The mixture A₄B₃C in a one-dimensional trap, with contact forces

Four bosons A of mass 2, three bosons B of mass 4 and one particle C of mass 1 move in ℝ, each with p²/2m + ½mx² (ħ = ω = 1). A pair at distance r has V = 0.25δ(r) for AA, V = −0.75δ(r) for AB, V = −0.75δ(r) for AC, V = 0 for BB and V = 0.5δ(r) for BC. E is the ground-state energy.

Bounds, including those on the pairs' levels, are rounded outwards (lower ones down, upper ones up). The gap and percentages come from the printed numbers.

The total mass is 8 + 12 + 1 = 21. Post's identity makes H − 1/2 a sum of pair terms ½wp² + ½kr² + V, with k = mm′/21 and w = (m + m′)²/(21mm′). For gδ(r) the lowest level is η√(wk), where 2Γ(¾ − η/2)/Γ(¼ − η/2) = −γ and γ = g/(w³k)^¼.
pair | number | k | w | √(wk) | γ | η | level ≥
AA | 6 | 4/21 | 4/21 | 0.1905 | 1.3125 | 0.9666 | 0.1841
AB | 12 | 8/21 | 3/14 | 0.2857 | −3.0311 | −4.5671 | −1.3049
AC | 4 | 2/21 | 3/14 | 0.14286 | −4.286607 | −9.17396 | −1.3106
BB | 3 | 16/21 | 4/21 | 0.38095 | 0 | 0.50000 | 0.1904
BC | 3 | 4/21 | 25/84 | 0.2381 | 1.878 | 1.0666 | 0.2539
So E ≥ 0.5 + 6 × 0.1841 − 12 × 1.3049 − 4 × 1.3106 + 3 × 0.1904 + 3 × 0.2539 = −17.9637.

The internal kinetic energy of A₄ and B₃ can be reshared, since any normalized mix of pᵢ − P/N, pⱼ − P′/N′ and two species' relative momentum is conjugate to r, with P and P′ their total momenta. A share s from N bosons of total mass M gives like pairs w = 4s/M, and n unlike pairs √w = Σ√(s(N − 1)²/Mn) + √((M + M′)²/21MM′n). A gives 0.028 (was 8/21) to AA, 0.773 (was 4/7) to AB and 0.199 (was 1/21) to AC; B gives 0.985 (was 8/21) to AB, 0.013 (was 4/7) to BB and 0.002 (was 1/21) to BC (90 ms to optimize).
pair | w, rounded down | √(wk) | γ | η | level ≥
AA | 0.028 × 1/2 ≥ 0.014000 | 0.05164 | 9.298 | 1.3843 | 0.0714
AB | [√(0.773 × 3/32) + √(0.985 × 1/36) + √(25/1512)]² ≥ 0.31719 | 0.3476 | −2.25868 | −2.5044 | −0.8706
AC | [√(0.199 × 9/32) + √(27/224)]² ≥ 0.34077 | 0.18015 | −3.027 | −4.55460 | −0.8206
BB | 0.013 × 1/3 ≥ 0.0043333 | 0.05746 | 0 | 0.5000 | 0.0287
BC | [√(0.002 × 1/9) + √(169/756)]² ≥ 0.23786 | 0.21285 | 2.22213 | 1.11239 | 0.2367
Now E ≥ 0.5 + 6 × 0.0714 − 12 × 0.8706 − 4 × 0.8206 + 3 × 0.0287 + 3 × 0.2367 = −12.0050.

From above take exp(−½Σar²), with a = 0.2 for AA, 1.9 for AB, 0.4 for AC, 1.6 for BB and 0.12 for BC. A pair has ⟨r²⟩ = (1/2)R and ⟨δ⟩ = 1/√(πR), where R is its resistance in a network of conductances a. Modes within A have stiffness 4 × 0.2 + 3 × 1.9 + 1 × 0.4 = 6.9 and within B have stiffness 4 × 1.9 + 3 × 1.6 + 1 × 0.12 = 12.52. Energies are rounded up.
pair | R | (1/4)a(1/m + 1/m′) | (1/4)kR | ⟨V⟩ | all such pairs
AA | 2/6.9 ≈ 0.2899 | 0.0500 | 0.0139 | 0.2620 | 1.9554
AB | (3/4)/6.9 + (2/3)/12.52 + 1/23.094 ≈ 0.205245 | 0.3563 | 0.0196 | −0.9340 | −6.6972
AC | (3/4)/6.9 + 1/1.9544 ≈ 0.6204 | 0.1500 | 0.0148 | −0.5372 | −1.4896
BB | 2/12.52 ≈ 0.1597 | 0.2000 | 0.0305 | 0 | 0.6915
BC | (2/3)/12.52 + 1/1.855 ≈ 0.5923 | 0.0375 | 0.0283 | 0.3666 | 1.2972
With the centre of mass, E ≤ −3.7427.

So −12.0050 ≤ E ≤ −3.7427. The gap 8.2623 is 52% of the trial state's Σ|⟨V⟩| = 16.0, and resharing closed 42% of Post's. Gaussians of the unrounded widths overshoot the reshared levels by totals of 1.2994 for AA, 4.1107 for AB, 1.7421 for AC, 0.0257 for BB and 0.7758 for BC, leaving 0.3086 for the trial state's extra kinetic energy and rounding. Attraction wins, as E is below the free 4. Without the trap this state has internal energy −4.796 or less, so some of the atoms bind by themselves.

Changing only AB gives:
V for AB | A's share to AB | Post | reshared | upper
0.75δ(r) | 0.273 | 1.778 | 4.386 | 8.663
−0.375δ(r) | 0.535 | −5.932 | −3.122 | 0.866
−1.5δ(r) | 0.931 | −65.283 | −42.077 | −20.190